Borromean windows of AABC and its parts, in two-Yukawa wells

Particles move in the three-dimensional continuum at zero total momentum, with H = Σkᵢpᵢ² + gΣxᵢⱼ v(rᵢⱼ), p = −i∇ and v(r) = exp(−2r)/r − exp(−r)/r. Here k = ħ²/2m is 1 for A, 1/10 for B and 1 for C, and x is 0 for AA, 1 for AB, 1.8 for AC and 0.5 for BC. Like particles are bosons. For AAB, AAC, ABC and AABC, numbered as written, bound the critical g above which H has negative spectrum. Which can be bound while none of their parts is?

Bounds are rounded outwards (lower ones down, upper ones up), which can only narrow a proved window. The table's ratios come from the printed bounds, and are also rounded outwards.

Counting nodes at zero energy shows that p² + gv first binds at g₀ ∈ [2.9232, 2.9233]. So a pair binds at g₀(kᵢ + kⱼ)/x, which is in [3.215, 3.216] for AB, [3.248, 3.249] for AC and [6.431, 6.432] for BC.
If the kinetic energy T is at least Σaᵢⱼpᵢⱼ², with each pᵢⱼ conjugate to rᵢⱼ, then H ≥ 0 for g ≤ g₀ min(a/x). The naive shares (kᵢ + kⱼ)/(number of bodies − 1) drop each pair's overall motion, and Hall and Post's (kᵢ + kⱼ)(mᵢ + mⱼ)/Σm do not. Better still, take a simplex with squared edges Dᵢⱼ, put (Dⱼₗ − Dᵢₗ)/2Dᵢⱼ of each spectator's pₗ into pᵢⱼ, match T whenever pᵢ = −pⱼ and the rest vanish, and tune D until a is nearly proportional to x. Shares and their equations are exact rationals, used unrounded, and decimals of a/x are rounded down. In the other direction, a trial state has negative energy above g = ⟨T⟩/⟨−Σxv⟩.

AAB. For AB, the naive a/x = 11/20 gives 1.607, and Hall and Post's 1.008 gives 2.946. Edges D₁₂ = 61 and D₁₃ = 32 give p₁₂ = (p₁ − p₂)/2 and p₁₃ = (p₁ − p₃)/2 − (29/64)p₂. Matching needs
a₁₂ + 1.8169 a₁₃ ≈ 2
(1/4) a₁₂ + 1.0022 a₁₃ ≈ 1.1
so T ≈ 0.01060 p₁₂² + 1.095 (p₁₃² + p₂₃²). Now a/x ≥ 1.094, and nothing binds up to 3.197. A Gaussian with ⟨r²⟩ ≈ (15.8, 8.26) has ⟨T⟩ ≤ 0.5983 and ⟨Σxv⟩ ≤ −0.1223, so its energy is negative from g = 4.893.

AAC. For AC, the naive a/x = 5/9 gives 1.624, and Hall and Post's 20/27 gives 2.165. Edges D₁₂ = 38 and D₁₃ = 26 give p₁₂ = (p₁ − p₂)/2 and p₁₃ = (p₁ − p₃)/2 − (3/13)p₂. Matching needs
a₁₂ + (361/338) a₁₃ = 2
(1/4) a₁₂ + (725/676) a₁₃ = 2
so T = (4/363) p₁₂² + (676/363) (p₁₃² + p₂₃²). Now a/x ≥ 1.034, and nothing binds up to 3.022. A Gaussian with ⟨r²⟩ ≈ (12.1, 8.26) has ⟨T⟩ ≤ 1.018 and ⟨Σxv⟩ ≤ −0.2202, so its energy is negative from g = 4.624.

ABC. For AB, AC and BC, the naive a/x = (11/20, 5/9, 11/10) gives 1.607, and Hall and Post's (1.008, 5/27, 2.016) gives only 0.541. Edges D₁₂ = 34, D₁₃ = 52 and D₂₃ = 45 give p₁₂ = (p₁ − p₂)/2 − (7/68)p₃, p₁₃ = (p₁ − p₃)/2 + (11/104)p₂ and p₂₃ = (p₂ − p₃)/2 + (1/5)p₁. Matching needs
a₁₂ + 0.1554 a₁₃ + 0.09 a₂₃ ≈ 1.1
0.3635 a₁₂ + a₁₃ + 0.49 a₂₃ ≈ 2
0.1577 a₁₂ + 0.3670 a₁₃ + a₂₃ ≈ 1.1
so T ≈ 0.8302 p₁₂² + 1.491 p₁₃² + 0.4218 p₂₃². Now a/x ≥ (0.8302, 0.8286, 0.8435), and nothing binds up to 2.422. A Gaussian with ⟨r²⟩ ≈ (6.78, 9.57, 8.50) has ⟨T⟩ ≤ 0.7382 and ⟨Σxv⟩ ≤ −0.1986, so its energy is negative from g = 3.718.

AABC. For AB, AC and BC, the naive a/x = (11/30, 10/27, 11/15) gives 1.071, and Hall and Post's (0.9307, 0.1709, 1.861) gives only 0.499. Edges D₁₂ = 97, D₁₃ = 57, D₁₄ = 79 and D₃₄ = 56 give p₁₂ = (p₁ − p₂)/2, p₁₃ = (p₁ − p₃)/2 − (20/57)p₂ − (23/114)p₄, p₁₄ = (p₁ − p₄)/2 − (9/79)p₂ − (1/158)p₃ and p₃₄ = (p₃ − p₄)/2 + (11/56)(p₁ + p₂). Matching needs
a₁₂ + 1.4480 a₁₃ + 0.7538 a₁₄ ≈ 2
(1/4) a₁₂ + 1.0222 a₁₃ + 0.2679 a₁₄ + 0.0922 a₃₄ ≈ 1.1
(1/4) a₁₂ + 0.5147 a₁₃ + 1.1491 a₁₄ + 0.4850 a₃₄ ≈ 2
0.1779 a₁₃ + 0.4874 a₁₄ + a₃₄ ≈ 1.1
so T ≈ 0.02017 p₁₂² + 0.7063 (p₁₃² + p₂₃²) + 1.270 (p₁₄² + p₂₄²) + 0.3554 p₃₄². Now a/x ≥ (0.7062, 0.7054, 0.7108), and nothing binds up to 2.062. A Gaussian with ⟨r²⟩ ≈ (12.0, 7.12, 9.57, 6.89) has ⟨T⟩ ≤ 1.164 and ⟨Σxv⟩ ≤ −0.3675, so its energy is negative from g = 3.168.

Sums of correlated Gaussians (their number and time in brackets) give upper bounds. A cluster also has negative spectrum once any part of it does, which gives the better upper bound 3.216 for AAB (from AB). The last column is the critical g relative to the g at which one of the cluster's pairs first binds, so it is at most 1.
cluster | critical g ≥ | ≤, small basis | ≤, large basis | ratio
AAB | 3.197 | 3.231 (8, 0.1 s) | 3.218 (32, 1.1 s) | [0.994, 1.000]
AAC | 3.022 | 3.272 (8, 0.1 s) | 3.227 (32, 1.0 s) | [0.930, 0.994]
ABC | 2.422 | 2.932 (8, 0.1 s) | 2.885 (32, 0.7 s) | [0.753, 0.898]
AABC | 2.062 | 2.596 (10, 0.3 s) | 2.572 (48, 7.4 s) | [0.641, 0.800]
For AAB no window below the pair's 3.215 is proved. AAC is bound with no bound part for 3.227 < g ≤ 3.248. ABC is bound with no bound part for 2.885 < g ≤ 3.215. AABC has negative spectrum before any pair does, but ABC is only excluded up to 2.422, so which of them binds first is undecided.